Casimir inequalities for a spin-(½, ½, ½, 1) Heisenberg strip with four sites, one triangle and one pentagon per cell

Each cell n ∈ ℤ has spins aₙ, bₙ, cₙ and dₙ of lengths ½, ½, ½ and 1 (ħ = 1), and

H = Σₙ [2 (aₙ·bₙ + aₙ·cₙ + cₙ·bₙ₊₁ + bₙ·dₙ + dₙ·aₙ₊₁) + bₙ·aₙ₊₁].

Bound the ground-state energy per cell, e, in exact rationals by adding angular momenta.

Bounds and percentage ranges are rounded outwards (lower ends down, upper ends up), but a fraction's decimal after ≈ is rounded to the nearest. The gap and percentages come from the printed bounds.

Averaged over n, let x = ⟨aₙ·bₙ⟩, y = ⟨aₙ·cₙ + cₙ·bₙ₊₁⟩/2, z = ⟨bₙ·dₙ + dₙ·aₙ₊₁⟩/2 and u = ⟨bₙ·aₙ₊₁⟩, so that e = 2x + 4y + 4z + u. A block here is two groups of spins, with one coupling inside each and one between them. The pairs in a group of total length A add up to [A(A + 1) − Σs(s + 1)]/2, and groups of lengths A ≥ B have a scalar product in [−B(A + 1), AB]. A block's lowest level, averaged over its images under the lattice's symmetries, is a linear inequality on the means, and a linear program combines these.

Single bonds give x ≥ −3/4, y ≥ −3/4, z ≥ −1 and u ≥ −3/4, so e ≥ −3/2 − 3 − 4 − 3/4 = −37/4 = −9.25.

Blocks of three spins:
- a₁·(b₁ + c₁) ≥ −½×(1 + 1), so x + y ≥ −1 (the last optimum had −3/2).
- a₂·(d₁ + b₂) ≥ −½×(3/2 + 1), so x + z ≥ −5/4 (was −7/4).
- a₂·(d₁ + c₂) ≥ −½×(3/2 + 1), so y + z ≥ −5/4 (was −7/4).
- With b₁ + a₂ of length 0 or 1, d₁·(b₁ + a₂) + 2 b₁·a₂ is at least 0 − 3/2 = −3/2 or −2 + 1/2 = −3/2, so z + u ≥ −3/4 (was −7/4).
Then e = (3/2)(x + y) + (1/2)(x + z) + (5/2)(y + z) + (z + u) ≥ −3/2 − 5/8 − 25/8 − 3/4 = −6. An optimal point is x = −1/2, y = −1/2, z = −3/4, u = 0.

Blocks of up to four spins:
- a₂·(d₁ + b₂ + c₂) ≥ −½×(2 + 1), so x + y + z ≥ −3/2 (was −7/4).
- c₁·(a₁ + b₂) ≥ −½×(1 + 1), so y ≥ −1/2.
Then e = 2(x + y + z) + y + (y + z) + (z + u) ≥ −3 − 1/2 − 5/4 − 3/4 = −11/2 = −5.5. An optimal point is x = −1/4, y = −1/2, z = −3/4, u = 0. Such blocks of five or six gain nothing in x, y, z and u alone.

Bring in the uncoupled p = ⟨cₙ·dₙ₊₁ + dₙ·cₙ₊₁⟩/2 and q = ⟨bₙ·cₙ₊₁ + cₙ·aₙ₊₂⟩/2, which must cancel in the end:
- With b₁ + d₁ + c₂ of length 0, 1 or 2, 4 a₂·(b₁ + d₁ + c₂) + b₁·d₁ + b₁·c₂ + d₁·c₂ is at least 0 − 7/4 = −7/4, −4 − 3/4 = −19/4 or −6 + 5/4 = −19/4, so 4y + 5z + 4u + p + q ≥ −19/4.
- With b₁ + d₁ of length ½ or 3/2, −3 c₂·(b₁ + d₁) + b₁·d₁ is at least −3/4 − 1 = −7/4 or −9/4 + 1/2 = −7/4, so z − 3p − 3q ≥ −7/4.
Then e = 2(x + y + z) + (1/3)y + (2/3)(y + z) + (1/4)(4y + 5z + 4u + p + q) + (1/12)(z − 3p − 3q) ≥ −3 − 1/6 − 5/6 − 19/16 − 7/48 = −16/3 ≈ −5.3333. An optimal point is x = −1/4, y = −1/2, z = −3/4, u = 1/6, p = 1/2, q = −1/6.

Bring in the uncoupled r = ⟨bₙ·cₙ + cₙ·aₙ₊₁⟩/2 and t = ⟨aₙ·dₙ + dₙ·bₙ₊₁⟩/2, which must cancel in the end:
- With d₁ + b₂ + c₂ of length 0, 1 or 2, 4 a₂·(d₁ + b₂ + c₂) + d₁·b₂ + d₁·c₂ + b₂·c₂ is at least 0 − 7/4 = −7/4, −4 − 3/4 = −19/4 or −6 + 5/4 = −19/4, so 4x + 4y + 4z + p + r + t ≥ −19/4.
- With b₁ + a₂ of length 0 or 1, −2 c₁·(b₁ + a₂) + b₁·a₂ is at least 0 − 3/4 = −3/4 or −1 + 1/4 = −3/4, so u − 4r ≥ −3/4.
- With b₂ + c₂ of length 0 or 1, −d₁·(b₂ + c₂) + b₂·c₂ is at least 0 − 3/4 = −3/4 or −1 + 1/4 = −3/4, so −p + r − t ≥ −3/4.
Then e = (1/2)(4x + 4y + 4z + p + r + t) + (1/4)y + (y + z) + (3/16)(4y + 5z + 4u + p + q) + (1/16)(z − 3p − 3q) + (1/4)(u − 4r) + (1/2)(−p + r − t) ≥ −19/8 − 1/8 − 5/4 − 57/64 − 7/64 − 3/16 − 3/8 = −85/16 = −5.3125. An optimal point is x = −23/96, y = −1/2, z = −3/4, u = 1/6, p = 1/2, q = −1/6, r = 11/48, t = 23/48.

All two-group blocks of up to six among seven consecutive spins (ordered a₁, b₁, c₁, d₁, a₂, …), with 16 unknowns, give e ≥ −5.3055 from 11 inequalities, a separate certificate that is not printed. The uncoupled p, q, r and t were picked with hindsight, by trying subsets of the means in this program's certificate.

From above, take products of blocks in which two groups at full length are coupled to their least total spin. The projection theorem gives the moments, and a bond between blocks has their product. Periods of 1 and 2 cells were searched.
- Single spins, repeated every two cells: point a₁, d₁, b₂, c₂ up and b₁, c₁, a₂, d₂ down. Then x = −1/4, y = −1/4, z = −1/2 and u = 1/4, so e ≤ −13/4 = −3.25.
- Pairs, repeated every two cells: couple d₁ with a₂ to total spin ½, pointing up, so that ⟨d₁·a₂⟩ = −1, ⟨dᶻ₁⟩ = 2/3 and ⟨aᶻ₂⟩ = −1/6; likewise d₂ with b₂, pointing down; point a₁, c₂ up and b₁, c₁ down. Then x = (−1/4 − 1/36)/2 = −5/36, y = (−2×1/4 − 2×1/12)/4 = −1/6, z = (−2×1 − 2×1/3)/4 = −2/3 and u = 1/12, so e ≤ −127/36 ≈ −3.5278.
- Up to five spins, repeated every two cells: couple d₁ + b₂ + c₂ (spin 2) with a₂ to total spin 3/2, pointing down, so that, for example, ⟨d₁·a₂⟩ = −3/4, ⟨a₂·b₂⟩ = −3/8, ⟨dᶻ₁⟩ = −9/10, ⟨bᶻ₂⟩ = −9/20 and ⟨aᶻ₂⟩ = 3/10; likewise d₂ + b₃ + c₃ with a₃, pointing up. Then x = −3/8, y = (−2×3/8 − 2×81/400)/4 = −231/800, z = (−2×3/4 − 2×81/200)/4 = −231/400 and u = 27/200, so e ≤ −102/25 = −4.08.

Numerically, weighted clusters of 11 spins certify e ≥ −4.991 (0.6 s for the best cluster tried), and a matrix-product state of bond dimension 32 certifies e ≤ −4.894 (2 s). The gap between the rational bounds −5.3055 (from all two-group blocks) and −102/25 is 1.23, about 25% of |e| ≈ 4.894. By the numerical bounds, the rational lower bound's own error is 25 to 34% of that gap.

The matrix-product state has x = −0.2471, y = −0.3667, z = −0.7805, u = 0.1883, p = 0.3958, q = −0.1371, r = 0.1831 and t = 0.3518 (uncertified). Its excess over −85/16 is the sum of each inequality's slack times its multiplier:

inequality | slack | multiplier | product
4x + 4y + 4z + p + r + t ≥ −19/4 | 0.1035 | 1/2 | 0.0518
y ≥ −1/2 | 0.1333 | 1/4 | 0.0333
y + z ≥ −5/4 | 0.1028 | 1 | 0.1028
4y + 5z + 4u + p + q ≥ −19/4 | 0.3926 | 3/16 | 0.0736
z − 3p − 3q ≥ −7/4 | 0.1934 | 1/16 | 0.0121
u − 4r ≥ −3/4 | 0.2059 | 1/4 | 0.0515
−p + r − t ≥ −3/4 | 0.1855 | 1/2 | 0.0928

These products, from the rounded means, add up to 0.4179.

With coupling J on the u bonds, e = 2x + 4y + 4z + Ju. Keep to coupled pairs. Other blocks then matter too:
- a₂·(b₁ + b₂ + c₂) ≥ −½×(3/2 + 1), so x + y + u ≥ −5/4.
- a₂·(b₁ + c₂) ≥ −½×(1 + 1), so y + u ≥ −1.

J | optimal x, y, z, u | e ≥
0 to 2 | −1/4, −1/2, −3/4, 0 | −11/2
2 to 6 | −1/2, −1/2, −1/2, −1/4 | −5 − (1/4)J
6 to 8 | −1/4, −1/2, −1/4, −1/2 | −7/2 − (1/2)J